One electron on the bare nuclei of C₂H₆SSi (SMILES [SiH3]/C=C/S)

The 10 nuclei of C₂H₆SSi are fixed by this idealized Z-matrix, in bohr and degrees:
Si1
C2 Si1 3.45
C3 C2 2.55 Si1 126
S4 C3 3.25 C2 121 Si1 180
H5 Si1 2.8 C2 110 C3 −120
H6 Si1 2.8 C2 110 C3 120
H7 Si1 2.8 C2 110 C3 0
H8 C2 2.05 Si1 113 H5 60
H9 C3 2.05 C2 122 Si1 0
H10 S4 2.55 C3 99 C2 180
One nonrelativistic electron in ℝ³ has H = −½Δ − Σ Zᵢ/rᵢ in atomic units. We enclose the deepest levels of this ion, C₂H₆SSi⁴⁷⁺.

Bounds are rounded outwards (lower ones down, upper ones up). Percentages come from the printed numbers.

Near a nucleus Z, the other 9 attract by Φ + U₁ + U₂ + …, where the multipole Uₗ has the angular mean square (Mₗrˡ)²/(2l+1), so M₁ is the field. Its 1s level should be near e = −Z²/2 − Φ. Distances are shown rounded, but all sums use them unrounded.
Si1: Φ = 6/3.45 + 6/5.36 + 16/8.38 + 3×1/2.8 + 1/4.65 + 1/5.76 + 1/9.78 ≈ 6.330, so e ≈ −104.330. The fields, 0.50 from C2, 0.23 from S4, 0.21 from C3, 0.13 from H5 and 5 more, combine to M₁ = 0.873; M₂ = 0.171 and M₃ = 0.078.
S4: Φ = 14/8.38 + 6/5.06 + 6/3.25 + 2×1/9.92 + 1/9.18 + 1/5.38 + 1/4.56 + 1/2.55 ≈ 5.811, so e ≈ −133.811. The fields, 0.57 from C3, 0.23 from C2, 0.20 from Si1, 0.15 from H10 and 5 more, combine to M₁ = 1.04; M₂ = 0.230 and M₃ = 0.072.

Cutting space into disjoint balls and their exterior, with Neumann conditions, lowers every level. For a nucleus alone in a ball of radius d, the slopes of hydrogen's regular s and p solutions at Zd give floors, in units of Z²: S (d = 1) has its first two levels above −0.501×256 and −0.126×256; Si (d = 1) has its first two levels above −0.501×196 and −0.127×196; C (d = 0.7) has no level under −0.522×36; H (d = 0.6) has no level under −2.557. In S4's ball the others attract by at most Σ Z/(distance − 1) ≈ 14/7.38 + 6/4.06 + 6/2.25 + 2×1/8.92 + 1/8.18 + 1/4.38 + 1/3.56 + 1/1.55, which rounds up to 7.6. The exterior's potential is harmonic, so it is lowest on some ball's surface. For each ball, here are that attraction, the floors under its first two levels, and the floor under the potential on its surface.
ball | others | first | second | surface
Si1 | 8.3 | −106.5 | −33.2 | −22.3
C2 | 13.9 | −32.7 | – | −22.5
C3 | 14.4 | −33.2 | – | −23.0
S4 | 7.6 | −135.9 | −39.9 | −23.6
H8 (the worst H) | 13.6 | −16.2 | – | −15.3
So at most 2 levels lie under ρ = −39.9, set by S4's second level, and the ground energy is at least −135.9, against −1152 for the united atom. The balls tried give no ρ a full hartree above the 1s levels of C, so those aren't enclosed.

With that count, Temple's lower bound lies about σ²/(−39.9 − e) under the energy of a trial function with variance σ². A plain 1s has σ² ≈ M₁²/Z² + 9M₂²/2Z⁴ + 45M₃²/Z⁶. The factor 1 + Σ Uₗ(1/(lZ²) + r/((l+1)Z)), over l ≤ L, cancels those multipoles and gains about 9M₁²/4Z⁴ + 15M₂²/2Z⁶ + 525M₃²/8Z⁸.
Si1: σ² ≈ 0.873²/196 + 0.171²/8537 + 0.078²/167323 ≈ 0.0039, and with every remainder bounded it is at most 0.0039, costing 0.0039/64.4 = 6.1×10⁻⁵. Polarizing gains 4.5×10⁻⁵ + 2.9×10⁻⁸ + 2.7×10⁻¹⁰, and leaves σ² ≤ 3.8×10⁻⁶, 5.4×10⁻⁸, 1.5×10⁻⁸ for L = 1, 2, 3.
S4: σ² ≈ 1.04²/256 + 0.230²/14564 + 0.072²/372827 ≈ 0.0042, and with every remainder bounded it is at most 0.0043, costing 0.0043/93.9 = 4.6×10⁻⁵. Polarizing gains 3.7×10⁻⁵ + 2.4×10⁻⁸ + 7.9×10⁻¹¹, and leaves σ² ≤ 3.9×10⁻⁶, 2.6×10⁻⁸, 1.1×10⁻⁸ for L = 1, 2, 3.

Lehmann's method treats the 2 functions together: if (H−λ)(H−ρ) is negative on the span of m of them, m levels lie between λ and ρ. Terms between sites are bounded by Cauchy–Schwarz. This and Ritz's upper bounds take 0.2 s of interval arithmetic. The table has each level's enclosure without polarization, its widths before rounding as L grows, and the best enclosure.
level | near | L=0 | widths at L=1, 2, 3 | best | width/Φ
1 | S4 | [−133.810889, −133.810843] | 4×10⁻⁸, 3×10⁻¹⁰, 1×10⁻¹⁰ | [−133.810880715, −133.810880714] | 2×10⁻⁸%
2 | Si1 | [−104.330373, −104.330312] | 6×10⁻⁸, 8×10⁻¹⁰, 2×10⁻¹⁰ | [−104.330356699, −104.330356698] | 2×10⁻⁸%

To more digits Si1's e is in [−104.3303121, −104.3303120], so level 2 lies between 4.45×10⁻⁵ and 4.47×10⁻⁵ below it. The balls' −135.9 was 1.6% too low.